A Delsarte–Yudin test of the axes through a Reed–Solomon code of length 4 and dimension 2 over GF(7) as a ground state of 1/r⁴ on ℝP²³

N = 49 undirected axes in ℝ²⁴ act as classical particles. Two at an angle θ have the distance r = sin θ. The energy E sums 1/r⁴ over all 1176 pairs, and E₀ is its minimum. The candidate is the axes through the values of all polynomials of degree below 2 over GF(7) at 4 fixed points, with each symbol replaced by a vertex of a regular simplex in ℝ⁶ centred at 0 and the whole vector normalized.

Bounds are rounded outwards (lower ones down, upper ones up). Unlike other decimals, differences from a bound (also as percentages) use its printed value.

Words that differ in w places have the inner product 1 − (7/24)w. Any 2 symbols determine a word, so inclusion–exclusion counts its partners as 24 at w = 3, 24 at w = 4. For axes these inner products are squared.

With t = cos²θ, a pair has f(t) = 1/(1 − t)². The zonal polynomials of ℝP²³ are P₁ = (24t − 1)/23, P₂ = (728t² − 156t + 3)/575, P₃ = (1792t³ − 840t² + 84t − 1)/1035, … Decimals are calculated from unrounded values, and then rounded.
t | partners n | f | P₁ | P₂ | P₃
1/64 | 24 | 4096/3969 | −5/184 | 379/294400 | 13/117760
1/36 | 24 | 1296/1225 | −1/69 | −5/3726 | 211/301806
So E/N = ½ Σ n f = 829504/33075. The candidate's structure factors S_k = 1 + Σ n P_k are S₁ = 0, S₂ = 992299/993600, S₃ = 1.0194, so it's a 1-design. Any configuration's S_k are sums of squares, and for h = Σ c_k P_k,
2E/N = 49c₀ − h(1) + Σ n (f − h) + Σ_(k≥1) c_k S_k.
A bound needs h ≤ f and c₁, c₂, … ≥ 0.

Interpolating f at its own 1/64, 1/64, 1/36, 1/36 gives Newton coefficients 4096/3969, 524288/250047, 3.2484769, 4.4642969, and h = 1.1015244 + 2.7590426 P₁ + 4.0104659 P₂ + 2.5784304 P₃. It proves E₀/N ≥ 21.762, and misses the candidate by (c₂S₂ + c₃S₃)/2 ≈ 3.32.

With S₁ = 0 the 48 partners have the mean t = 25/1152, so Jensen's inequality suggests a tangent nearby. At t = 1/46, f = 2116/2025 and f′ = 194672/91125, so the tangent is h = 297298/273375 + (559682/273375) P₁. The slack f − h = (2116/91125)(t − 1/46)²(137 − 92t)/(1 − t)² is nonnegative on [0, 1). Hence E₀/N ≥ (49c₀ − h(1))/2 = (49 × 297298/273375 − 2116/675)/2, and
25.07658 ≤ E₀/N ≤ 25.07949.

These bounds differ by 0.00291, which is 0.21% of the 1.39 saved over random positions. Of the slack, 50.2% comes from t = 1/64 and 49.8% from t = 1/36. The best of 100 numerical descents stops 0.00099 per particle above the candidate, so its optimality is left open here.